Driven two-photon Jaynes–Cummings model: fifth level of a sector

A doublet (σz = ±1, σ₊ = σ₋† = |↑⟩⟨↓|) couples to an untruncated oscillator a. In units of a's quantum,
H = a†a + 0.5σz + 0.1(a²σ₊ + a†²σ₋) + (σ₊ + σ₋).
Enclose the fifth-lowest eigenvalue E among the states that H connects to |0,↓⟩ (no quanta).

Bounds are rounded outwards (lower ones down, upper ones up). Gaps come from the printed numbers.

a²σ₊ annihilates |0,↓⟩, and σ₊ and a†²σ₋ alternately generate |0,↓⟩, |0,↑⟩, |2,↓⟩, |2,↑⟩, |4,↓⟩, …. In this chain d(n) = ⟨n|H|n⟩ and β(n) = ⟨n−1|H|n⟩², counting sites from 0.
|2j,↓⟩: d(2j) = 2j − 0.5, β(2j) = 0.01(2j)(2j−1).
|2j,↑⟩: d(2j+1) = 2j + 0.5, β(2j+1) = 1.
Thus d = −0.5, 0.5, 1.5, 2.5, 3.5, 4.5, 5.5, 6.5, … and β = 0, 1, 0.02, 1, 0.12, 1, 0.3, 1, ….

For any weight q > 0, a link can lower the energy by at most qψ(n)² + (β/q)ψ(n−1)², by a completed square. So H ≥ diag R, with R(n) = d(n) − q(n) − β(n+1)/q(n+1) and q(0) = 0. For the tail, q(2j) = 0.16(2j) and q(2j+1) = 0.8 give
R(2j) = 2j − 0.5 − 0.16(2j) − 1.25 = 1.68j − 1.75,
R(2j+1) = 2j + 0.5 − 0.8 − 0.0625(2j+1) = 1.875j − 0.3625.
Beyond site 8, R(n) ≥ R(10) = 6.65 ≥ x = 3.252, so there the pivots of H − x, eliminated inwards by p(n) = d(n) − x − β(n+1)/p(n+1), are at least q(n). From q(9) = 0.8, rounding down:
p(8): 4.248 − 1/0.8 → 2.998
p(7): 3.248 − 0.56/2.998 → 3.061
p(6): 2.248 − 1/3.061 → 1.921
p(5): 1.248 − 0.3/1.921 → 1.091
p(4): 0.248 − 1/1.091 → −0.669
p(3): −0.752 + 0.12/0.669 → −0.573
p(2): −1.752 + 1/0.573 → −0.007
p(1): −2.752 + 0.02/0.007 → 0.105
p(0): −3.752 − 1/0.105 → −13.276
With four negative pivots, Sylvester's law of inertia allows at most four levels below x, so E ≥ 3.252.

Cutting the chain after site 8 can only raise each level (Ritz). At x = 3.254, rounding up:
p(8): 4.246 → 4.246
p(7): 3.246 − 0.56/4.246 → 3.115
p(6): 2.246 − 1/3.115 → 1.925
p(5): 1.246 − 0.3/1.925 → 1.091
p(4): 0.246 − 1/1.091 → −0.67
p(3): −0.754 + 0.12/0.67 → −0.574
p(2): −1.754 + 1/0.574 → −0.011
p(1): −2.754 + 0.02/0.011 → −0.935
p(0): −3.754 + 1/0.935 → −2.684
Five are negative, so E < 3.254.

Likewise, with more digits and enough sites to converge, for levels 1 to 6:
level | uncoupled | lower | upper
1 | −0.5 | −1.1205 | −1.1204
2 | 0.5 | 0.8333 | 0.8334
3 | 1.5 | 1.1520 | 1.1521
4 | 2.5 | 2.7095 | 2.7096
5 | 3.5 | 3.2526 | 3.2527
6 | 4.5 | 4.5821 | 4.5822
Levels 2 and 3 stay at least 0.318 apart.

Levels 4 to 6 have the mean spacing D ≈ 0.936. Each row is a separate certificate, whose pivots keep more digits than the worked ones.
last site kept | lower (pivots) | upper (chain cut there) | gap/D | time
4 | 3.21 | 3.67 | 0.49 | 2 ms
5 | 3.233 | 3.272 | 0.042 | 2 ms
6 | 3.235 | 3.256 | 0.022 | 2 ms
7 | 3.25229 | 3.25278 | 5.2e-4 | 2 ms
9 | 3.25263865 | 3.25263946 | 8.7e-7 | 3 ms
10 | 3.252639219 | 3.252639268 | 5.2e-8 | 3 ms

The uncertified eigenvector's largest weights are 54% on |2,↑⟩, 18% on |2,↓⟩ and 15% on |4,↓⟩, with ⟨a†a⟩ ≈ 2.58 and ⟨σz⟩ ≈ 0.332.